The best order of 6 unequal ions on a ring

6 classical particles move on a circle of radius 1: 2 of kind A (charge q = 2), 2 of kind B (charge q = 4) and 2 of kind C (charge q = 9). A pair at chord distance r adds qq′/r. Find the order in the ground state, and enclose its energy E₀.

Bounds, including the cost of other orders, are rounded outwards (lower ones down, upper ones up), and the closest rival's energy down and its slack up. Percentages come from the printed bounds.

Clusters first. Each pair is best off diametrically opposite, which gives AA 1 × 2, AB 4 × 4, AC 4 × 9, BB 1 × 8, BC 4 × 18, CC 1 × 40.5. So E₀ ≥ 174.5. The sum of a triple's three such pair energies has the minimum (certified as below) AAB 11.437 (×2), AAC 22.265 (×2), ABB 18.276 (×2), ABC 34.671 (×8), ACC 64.564 (×2), BBC 50.162 (×2), BCC 87.046 (×2). Each pair lies in 4 triples, and dividing the total by 4 gives E₀ ≥ 196.21. The 15 clusters of 4, divided by 6, give 213.49. The 6 clusters of 5, divided by 4, give 228.33.

In a fixed cyclic order a pair's angle θ stays between 0 and 2π, and with r = 2 sin(θ/2) its energy has a second derivative of at least (1/8)qq′. Under shifts δ with Σqδ = 0, the pairs' Taylor terms ½ × (1/8)qq′(δ − δ′)² add up to (15/8)Σqδ², as Σq = 30. So trial angles with net torques G (per radian) bound their whole order by E ≥ E_trial − Σ (2/15)G²/q. Take ABCABC at 0, 45, 118.6, 180, 225, 298.6 degrees. For each later particle, a row gives the distance, the pair energy and the torque on that particle, each calculated from the angles.
A₁ | 0.765, 10.452504, 12.617 | 1.72, 10.466914, 3.107 | 2, 2, 0 | 1.848, 4.329569, −0.897 | 1.021, 17.628293, −14.845
B₂ | 1.198, 30.0489, 20.084 | 1.848, 4.329569, 0.897 | 2, 8, 0 | 1.601, 22.479449, −8.408
C₃ | 1.021, 17.628293, 14.845 | 1.601, 22.479449, 8.408 | 2, 40.5, 0
A₄ | 0.765, 10.452504, 12.617 | 1.72, 10.466914, 3.107
B₅ | 1.198, 30.0489, 20.084
particle | G | slack
A₁ | 0.018 | 2.2×10⁻⁵
B₂ | 0.044 | 6.5×10⁻⁵
C₃ | −0.062 | 5.7×10⁻⁵
A₄ | 0.018 | 2.2×10⁻⁵
B₅ | 0.044 | 6.5×10⁻⁵
C₆ | −0.062 | 5.7×10⁻⁵
The rows' pair energies sum to 44.87728 + 64.857918 + 80.607742 + 20.919418 + 30.0489. The minimum for ABCABC is therefore in [241.31096, 241.31126].

trial for ABCABC | lower | upper | gap/E₀
equal spacing | 209 | 247 | 16%
equilibrium rounded to 5° | 241.05 | 241.37 | 0.13%
equilibrium rounded to 1° | 241.286 | 241.317 | 0.013%
equilibrium rounded to 0.1° | 241.31096 | 241.31126 | 0.00012%
Measured from the final upper bound, the cluster bounds leave 28%, 19%, 12% and 5.4%.

The closest rival, ABCBAC, taken at 0, 45, 118.7, 192.3, 237.3, 298.7, has the torques 0.019, 0.017, −0.068, 0.064, 0.041, −0.072, so it can't go below its energy less its slack, 241.31484 − 0.00043 = 241.31441. Certifying all 11 orders (up to rotation and reflection) at their equilibria, in interval arithmetic, took 0.02 s.
rank | order | spacings, each to the nearest degree | E, at least
1 | ABCABC | 45, 74, 61, 45, 74, 61 | 241.311206
2 | ABCBAC | 45, 74, 74, 45, 61, 61 | 241.31477
3 | ABBCAC | 44, 54, 74, 63, 63, 61 | 241.31524
4 | AACBBC | 35, 61, 74, 55, 74, 61 | 241.3845
5 | ABACBC | 44, 44, 61, 75, 75, 61 | 241.449
6 | ABCACB | 44, 73, 63, 63, 73, 44 | 241.530
7 | AABCBC | 34, 43, 73, 75, 75, 60 | 241.758
8 | ABBACC | 44, 53, 44, 61, 96, 61 | 242.010
9 | ABABCC | 44, 43, 43, 73, 96, 61 | 242.281
10 | AABBCC | 34, 42, 54, 74, 96, 60 | 242.37
11 | AABCCB | 33, 42, 73, 96, 73, 42 | 242.68
The first equilibrium's energy is at most 241.311207. So 241.311206 ≤ E₀ ≤ 241.311207, and the ground state is ABCABC. Any inequivalent order costs at least 0.0035 more, about 0.0015% of E₀.